Free energy of the spin-½ XY ferromagnet in a field on the square-centred square–octagon lattice at T = 3

The infinite square-centred square–octagon lattice has sites A to E in each cell (x,y). The bonds are A–B, A–C, A–D, A–E(0,−1), B–C, B–D(−1,0), B–E, C–D, C–E, D–E and their translates, where a bare letter means cell 0. Each site has Pauli matrices X, Y, Z, and H is the sum of −XᵢXⱼ − YᵢYⱼ over bonds and −3 Zᵢ over sites. Bound f = −T ln tr e^(−H/T) per site.

Bounds are rounded outwards (lower ones down, upper ones up). Gaps and their scale Δ come from the printed numbers, and Δ is rounded up.

Cover the lattice with copies of a tile of N sites. The product of their Gibbs states gives Nf ≤ −T ln tr e^(−H_tile/T) + ⟨cut bonds⟩ (Gibbs–Bogoliubov). For a lower bound, put bonds related by H's symmetries in one class, and divide each coupling in the tile by the share of its class that the tiles keep. H is then the mean of that tiling's symmetric images, and as f is concave in H, Nf is at least the scaled tile's free energy.

The tile 1 = A, 2 = B, 3 = C, 4 = D, 5 = E has these levels, with Sᶻ = ΣZᵢ/2.
Sᶻ = ±1/2: −2 − 2√15, −2√2 (×2), 2 − 2√3, 0 (×2), 2√2 (×2), 2 + 2√3, −2 + 2√15
Sᶻ = ±3/2: on ↑↑↑↑↓, ↑↑↑↓↑, ↑↑↓↑↑, ↑↓↑↑↑, ↓↑↑↑↑, [0, −2, −2, −2, 0; −2, 0, −2, 0, −2; −2, −2, 0, −2, −2; −2, 0, −2, 0, −2; 0, −2, −2, −2, 0] gives −2 − 2√5, 0 (×2), −2 + 2√5, 4
Sᶻ = ±5/2: 0
These are without the field, which adds −6 Sᶻ.
The trace is e^(5.16) + e^(5) + e^(4.25) + 2e^(3) + e^(2.25) + … ≈ 486.86, and the cut bonds average zero, so f ≤ −3.7127. It lacks a class of bond, and so gives no lower bound.

These are the bounds from the most compact tiles found, with times that leave out that search.
N | bonds kept | f ≥ | f ≤ | time
5 | 8 of 10 | – | −3.7127 | 0.02 s
10 | 17 of 20 | −3.9646 | −3.7283 | 0.2 s

Now order the sites by y, then x, then letter. Give each a shield, a few earlier sites, and let h be its bonds to earlier sites plus its field. By strong subadditivity, f is at least the mean over sites of ⟨h⟩ − T[S(site and shield) − S(shield)]. Each term alone is at least −T ln λmax(R), where R is e^(−h/T) traced over the site.
A has the earlier neighbour E(0,−1), and R has eigenvalues 3.273, 3.440. Its shield then grows by D(−1,0), E(1,−1), E(−1,0).
B has the earlier neighbours A, D(−1,0), and R has eigenvalues 3.086, 3.475, 3.817, 4.206. Its shield then grows by E(1,−1), E(−1,0).
C has the earlier neighbours B, A, and R has eigenvalues 3.086, 3.475, 3.817, 4.206. Its shield then grows by E(1,−1), E(−1,0).
D has the earlier neighbours C, A, and R has eigenvalues 3.086, 3.475, 3.817, 4.206. Its shield then grows by B, E(1,−1).
E has the earlier neighbours D, C, B, and R has eigenvalues 3.273 (×2), 3.440 (×2), 3.693, 4.217, 5.059, 5.248. Its shield then grows by E(−1,0).
So −(3/5) ln(3.440 × 4.206 × 4.206 × 4.206 × 5.248) gives f ≥ −4.33. The Markov entropy decomposition instead minimizes that mean over density matrices that agree wherever their images under H's symmetries overlap, with shields grown to k sites. Its gap to the best tiling's f ≤ −3.7283 is given relative to Δ = 1.72, the most that the best lower bound lets f lie below −T ln 2.
k | unknown averages | f ≥ | gap/Δ | time
1 | 33 | −3.8471 | 6.9% | 0.4 s
2 | 39 | −3.8218 | 5.4% | 0.4 s
3 | 110 | −3.8042 | 4.4% | 0.5 s
4 | 532 | −3.7925 | 3.7% | 2 s

These are some uncertified averages in the density matrices that attain those bounds, with a dash where none of them holds the sites.
average | k = 1 | k = 2 | k = 4
⟨XX⟩ on A, B | 0.278 | 0.271 | 0.246
⟨XX⟩ on A, C | 0.277 | 0.274 | 0.269
⟨XX⟩ on A, E(0,−1) | 0.257 | 0.217 | 0.187
⟨Z⟩ on A | 0.577 | 0.586 | 0.598
⟨Z⟩ on C | 0.579 | 0.580 | 0.578
⟨XX⟩ on A, D(−1,0) | 0.366 | 0.169 | 0.076
⟨XX⟩ on E(0,−1), D(−1,0) | – | 0.328 | 0.030
⟨XX⟩ on D, B | 0.366 | 0.359 | 0.181

For comparison, the high-temperature series −T ln 2 − (13/2)T⁻¹ − (8/5)T⁻² + (301/12)T⁻³ is no bound. It is set beside the bounds on f here.
T | k = 3 ≥ | tiles ≤ | series
12 | −8.857 | −8.832 | −8.856
6 | −5.184 | −5.139 | −5.171
3 | −3.805 | −3.728 | −3.495
3/2 | −3.430 | −3.307 | 1.348
3/4 | −3.362 | −3.178 | 47.426